Bounds on the spin states of a dimer of face-sharing t₂g ions with seven electrons

The cluster has six orbitals and seven electrons, with model parameters in eV:
- ion A: orbitals a, e and e′ at ε = 0; U = 4, J = 0.8
- ion B: orbitals a, e and e′ at ε = −2; U = 4, J = 0.8
Each atom has Σ εᵢnᵢ + U Σ nᵢ↑nᵢ↓, plus Kanamori's (U − 5J/2)nᵢnⱼ − 2J Sᵢ·Sⱼ + J(c†ᵢ↑c†ᵢ↓cⱼ↓cⱼ↑ + h.c.) for each pair of its orbitals. The hopping −t Σσ (c†ᵢσ cⱼσ + h.c.) has t = 0.4 for A(a)–B(a); t = −0.1 for A(e)–B(e) and A(e′)–B(e′).

E(S) is this finite model's lowest energy with total spin S, measured from 10.4 eV, the rounded minimum without hopping. Which spin is lowest, and how much of the Hilbert space does a proof need?

Bounds are rounded outwards (lower ones down, upper ones up, after a tiny safety margin that can shift even round values). Unless stated otherwise, differences and percentages come from the printed numbers, and those marked ≤ are rounded up.

Write n(s) for an atom with n electrons and spin s. The atomic multiplets used below are
- A: 2(1) at 1.6; 3(3/2) at 4.8; 3(1/2) at 7.2 and 8.8; 4(1) at 13.6; 5(1/2) at 24
- B: 2(1) at −2.4; 2(0) at −0.8; 3(3/2) at −1.2; 3(1/2) at 1.2 and 2.8; 4(1) at 5.6; 4(0) at 7.2 and 9.6; 5(1/2) at 14

Sort the states of spin S into classes by the multiplet on each atom. If a state's parts have lengths xₖ, then ⟨H⟩ ≥ Σ fₖxₖ² − 2Σ τₖₗxₖxₗ, where fₖ is class k's atomic energy and τₖₗ, for l < k, is the norm of the hopping between two classes. So this comparison matrix's lowest eigenvalue bounds E(S) from below. H also conserves the parity of the electron count in each of {A(a), B(a)}, {A(e), B(e)} and {A(e′), B(e′)}, so each parity sector can have its own matrix, and E(S) is at least the least of their bounds. Numerically a lowest state lies in (even, even, odd) for S = 1/2 and (odd, even, even) for S = 3/2 and 5/2. There the matrix has 22 classes for S = 1/2, 10 classes for S = 3/2 and two classes for S = 5/2, of which the table lists the main ones.

class | A B | f | τ to earlier rows, S = 1/2 | τ to earlier rows, S = 3/2 | τ to earlier rows, S = 5/2 | x² at the bound, S = 1/2 | true weight
1 | 3(3/2) 4(1) | 0 | – | – | – | 0.981 | 0.982
2 | 3(3/2) 4(0) | 1.6 | no such state | – | no such state | – | –
3 | 4(1) 3(3/2) | 2 | 0.0333 to 1 | 0.267 to 1 | 0.400 to 1 | 0.0004 | 0.0003
4 | 3(1/2) 4(1) | 2.4 | 0.350 to 3 | 0.312 to 3 | no such state | 0.0003 | 0.0001
5 | 3(1/2) 4(0) | 4 | – | no such state | no such state | 0.0003 | 0.0002
6 | 3(1/2) 4(1) | 4 | 0.337 to 3 | 0.0913 to 3 | no such state | 0.00003 | <10⁻⁵
7 | 4(1) 3(1/2) | 4.4 | 0.350 to 1, 0.134 to 4, 0.357 to 5, 0.119 to 6 | 0.312 to 1, 0.406 to 2, 0.286 to 4, 0.212 to 6 | no such state | 0.007 | 0.006
8 | 2(1) 5(1/2) | 5.2 | 0.476 to 1, 0.168 to 4, 0.330 to 5, 0.0354 to 6 | 0.129 to 1, 0.100 to 2, 0.300 to 4, 0.283 to 6 | no such state | 0.008 | 0.008
9 | 3(1/2) 4(0) | 5.6 | 0.357 to 7, 0.292 to 8 | no such state | no such state | 0.0001 | 0.00001
10 | 4(1) 3(1/2) | 6 | 0.337 to 1, 0.119 to 4, 0.233 to 5, 0.0250 to 6, 0.206 to 9 | 0.0913 to 1, 0.0707 to 2, 0.212 to 4, 0.200 to 6 | no such state | 0.003 | 0.003
11 | 3(1/2) 4(0) | 6.4 | 0.206 to 8, 0.292 to 10 | no such state | no such state | 0.00003 | <10⁻⁵
12 | 3(1/2) 4(0) | 8 | 0.206 to 8, 0.292 to 10 | no such state | no such state | 0.00002 | <10⁻⁵
13 | 5(1/2) 2(1) | 11.2 | 0.476 to 3, 0.168 to 7, 0.0354 to 10 | 0.129 to 3, 0.300 to 7, 0.283 to 10 | no such state | <10⁻⁵ | <10⁻⁵
14 | 5(1/2) 2(0) | 12.8 | 0.505 to 7, 0.292 to 10 | no such state | no such state | 0.00002 | <10⁻⁵
the rest | … | … | … | … | … | 0.00004 | <0.0001

With their entries unrounded, the whole matrices' lowest eigenvalues are at least −0.0929, −0.0642 and −0.0771. Next, keep all states below a cut in f. Alone they give an upper bound. Keeping their coupling to the rest, whose own block is replaced by floors from its comparison matrix, gives a lower bound. For S = 1/2 the cuts keep 3, 21, 94 and 174 of 210 states. The last row is a verified diagonalization, and the others took 0.4 s in all.

method | E(1/2) | E(3/2) | E(5/2)
classes by charge alone | ≥ −0.296 | ≥ −0.234 | ≥ −0.078
classes by multiplet | ≥ −0.111 | ≥ −0.104 | ≥ −0.078
classes by multiplet and parity | ≥ −0.093 | ≥ −0.065 | ≥ −0.078
cut at 1 eV | [−0.093, 0.001] | [−0.065, 0.001] | [−0.078, 0.001]
cut at 3 eV | [−0.093, −0.009] | [−0.062, −0.035] | [−0.078, −0.077]
cut at 6 eV | [−0.092, −0.071] | [−0.062, −0.059] | [−0.078, −0.077]
cut at 10 eV | [−0.091, −0.090] | [−0.062, −0.061] | [−0.078, −0.077]
all states | [−0.0907, −0.0906] | [−0.0615, −0.0614] | [−0.0771, −0.0770]

For S = 1/2 the multiplet bound in the sector shown misses the last row's upper end by 0.0023 eV, or 2.5% of |E(1/2)|, which measures the gain from hopping. Making the true state's couplings between classes all negative accounts for 3% of the unrounded slack; that part is interference around loops of classes. The ground state is a doublet, and the sextet is 13.5 to 13.7 meV higher. Given its upper bound, the rows down to classes by multiplet and parity already exclude the other spins shown.

With every hopping scaled, the bound by multiplet and parity and a numerical eigenvector give these brackets.

factor | E(1/2) | E(3/2) | E(5/2) | width/|E(1/2)|
0.25 | [−0.00569, −0.00567] | [−0.00390, −0.00388] | [−0.00499, −0.00498] | ≤0.36%
0.5 | [−0.02283, −0.02269] | [−0.01568, −0.01551] | [−0.01981, −0.01980] | 0.62%
1.5 | [−0.216, −0.203] | [−0.150, −0.137] | [−0.16620, −0.16619] | 6.4%
2 | [−0.402, −0.359] | [−0.280, −0.252] | [−0.28063, −0.28062] | 12%